A wire network of seven cells at flux 1/2 per square

1 2 3 ·
2 2 2 ·
2 4 5 5
6 6 7 ·

Equal digits mark the unit squares of one cell, and thin wires follow the cells' outlines. With f = 1/2 flux quanta per square, bound the lowest eigenvalue λ of (−i d/ds − a)², where a is the vector potential along a wire and junctions are Kirchhoff. In a superconductor, λ sets the Little–Parks shift of Tc.

Bounds are rounded outwards (lower ones down, upper ones up). Percentages come from the printed bounds.

From the picture's lower left corner, the junctions are at A(1, 4), B(2, 4), C(0, 3), D(3, 3), E(2, 2), F(3, 2), G(0, 1), H(1, 1), I(2, 1), J(3, 1), K(2, 0). A ring of length P whose flux is δ from an integer costs at least (2πδ/P)². Share out each wire's kinetic energy among rings:

cells enclosed | wires | P | flux | level | share | share×level ≥
1 | AC AC′ | 4 | 1/2 | π²/16 | 1/6 | 0.1028
2 | AB AC BD′ CG DF EF EH GH | 12 | 5/2 | π²/144 | 1/6 | 0.0114
3 | BD BD′ | 4 | 1/2 | π²/16 | 1/6 | 0.1028
7 | IJ IK JK | 4 | 1/2 | π²/16 | 1/6 | 0.1028
4, 5 | EF EH FJ HI IJ | 8 | 3/2 | π²/64 | 1/6 | 0.0257
4, 6 | EH EI GH GK IK | 8 | 3/2 | π²/64 | 1/6 | 0.0257
5, 7 | EF EI FJ IK JK | 8 | 3/2 | π²/64 | 1/6 | 0.0257
6, 7 | GH GK HI IJ JK | 8 | 3/2 | π²/64 | 1/6 | 0.0257
1, 2, 3 | AB AC′ BD CG DF EF EH GH | 12 | 7/2 | π²/144 | 1/3 | 0.0228
2, 3, 4 | AB AC BD CG DF EF EI GH HI | 12 | 7/2 | π²/144 | 1/6 | 0.0114
1, 2, 4, 5, 6 | AB AC′ BD′ CG DF FJ GK IJ IK | 16 | 11/2 | π²/256 | 1/3 | 0.0128

No wire's shares may exceed 1 in all, and each wire collects share×level from every ring through it. The phase θ is for later.

wire | cells beside it | ℓ | θ = 2πf∫x dy | share used | cost per probability
AB | 2 | 1 | 0 | 1 | 0.0114 + 0.0228 + 0.0114 + 0.0128 = 0.0584
AC | 1, 2 | 2 | −π | 1/2 | 0.1028 + 0.0114 + 0.0114 = 0.1256
AC′ | 1 | 2 | 0 | 5/6 | 0.1028 + 0.0228 + 0.0128 = 0.1384
BD | 3 | 2 | −3π | 2/3 | 0.1028 + 0.0228 + 0.0114 = 0.1370
BD′ | 2, 3 | 2 | −2π | 2/3 | 0.0114 + 0.1028 + 0.0128 = 0.1270
CG | 2 | 2 | 0 | 1 | 0.0114 + 0.0228 + 0.0114 + 0.0128 = 0.0584
DF | 2 | 1 | −3π | 1 | 0.0114 + 0.0228 + 0.0114 + 0.0128 = 0.0584
EF | 2, 5 | 1 | 0 | 1 | 0.0114 + 0.0257 + 0.0257 + 0.0228 + 0.0114 = 0.0970
EH | 2, 4 | 2 | −π | 5/6 | 0.0114 + 0.0257 + 0.0257 + 0.0228 = 0.0856
EI | 4, 5 | 1 | −2π | 1/2 | 0.0257 + 0.0257 + 0.0114 = 0.0628
FJ | 5 | 3 | −4π | 2/3 | 0.0257 + 0.0257 + 0.0128 = 0.0642
GH | 2, 6 | 1 | 0 | 1 | 0.0114 + 0.0257 + 0.0257 + 0.0228 + 0.0114 = 0.0970
GK | 6 | 3 | 0 | 2/3 | 0.0257 + 0.0257 + 0.0128 = 0.0642
HI | 4, 6 | 1 | 0 | 1/2 | 0.0257 + 0.0257 + 0.0114 = 0.0628
IJ | 5, 7 | 1 | 0 | 5/6 | 0.1028 + 0.0257 + 0.0257 + 0.0128 = 0.1670
IK | 6, 7 | 1 | −2π | 5/6 | 0.1028 + 0.0257 + 0.0257 + 0.0128 = 0.1670
JK | 7 | 2 | −3π | 1/2 | 0.1028 + 0.0257 + 0.0257 = 0.1542

The cheapest wire bounds the whole, so λ ≥ 0.0584, set by AB, CG and DF. From above, London's trial state has constant modulus. If its phase winds (0, 2, 1, 1, 1, 1, 0) times around the cells, its loop currents 2πj obey Kirchhoff's equations, with lengths as resistances and winding − flux as the source:

4j₁ − 2j₂ = −1/2
−2j₁ + 12j₂ − 2j₃ − 2j₄ − j₅ − j₆ = 2 − 5/2
−2j₂ + 4j₃ = 1 − 1/2
−2j₂ + 4j₄ − j₅ − j₆ = 1 − 1/2
−j₂ − j₄ + 6j₅ − j₇ = 1 − 1
−j₂ − j₄ + 6j₆ − j₇ = 1 − 1
−j₅ − j₆ + 4j₇ = −1/2

Thus j = (−91, −20, 71, 68, −6, −6, −84)/648, and Σj×(right side) = 167/648. Times 4π², over the total length 28, this gives λ ≤ 0.3634. The windings (0, 2, 1, 1, 1, 1, 1) give the next-lowest value, 0.3895.

Solving on each wire gives an exact count. The levels below k² number Σ⌊kℓ/π⌋ plus the negative pivots of the Hermitian matrix with diagonal Σ cot kℓ and off-diagonals −Σexp(iθ)/sin kℓ.

Here every kℓ is below π, so only the pivots count.

k | pivots, A to K | count
0.4776 | 3.35, 1.93, 2.12, 3.35, 4.57, 1.55, 2.07, 1.74, 5.17, 0.746, 0.0020 | 0
0.4777 | 3.35, 1.93, 2.12, 3.35, 4.57, 1.55, 2.07, 1.74, 5.17, 0.744, −0.0014 | 1

The count gives 0.228101 ≤ λ ≤ 0.228198. The rings reach 26% of that upper bound, and London's exceeds it by 59%.

The three methods at this and other fields:

flux f | rings' bound, best shares | λ | London's bound | windings
1/12 | 0.0267 | 0.0509 to 0.0510 | 0.0537 | (0, 1, 0, 0, 0, 0, 0)
1/6 | 0.0503 | 0.0952 to 0.0953 | 0.157 | (0, 1, 0, 0, 0, 0, 0)
1/4 | 0.0625 | 0.160 to 0.161 | 0.196 | (0, 1, 0, 0, 1, 1, 0)
1/3 | 0.0277 | 0.153 to 0.154 | 0.174 | (0, 2, 0, 0, 1, 1, 0)
5/12 | 0.0476 | 0.195 to 0.196 | 0.259 | (0, 3, 0, 0, 1, 1, 0)
1/2 | 0.0593 | 0.228101 to 0.228198 | 0.364 | (0, 2, 1, 1, 1, 1, 0)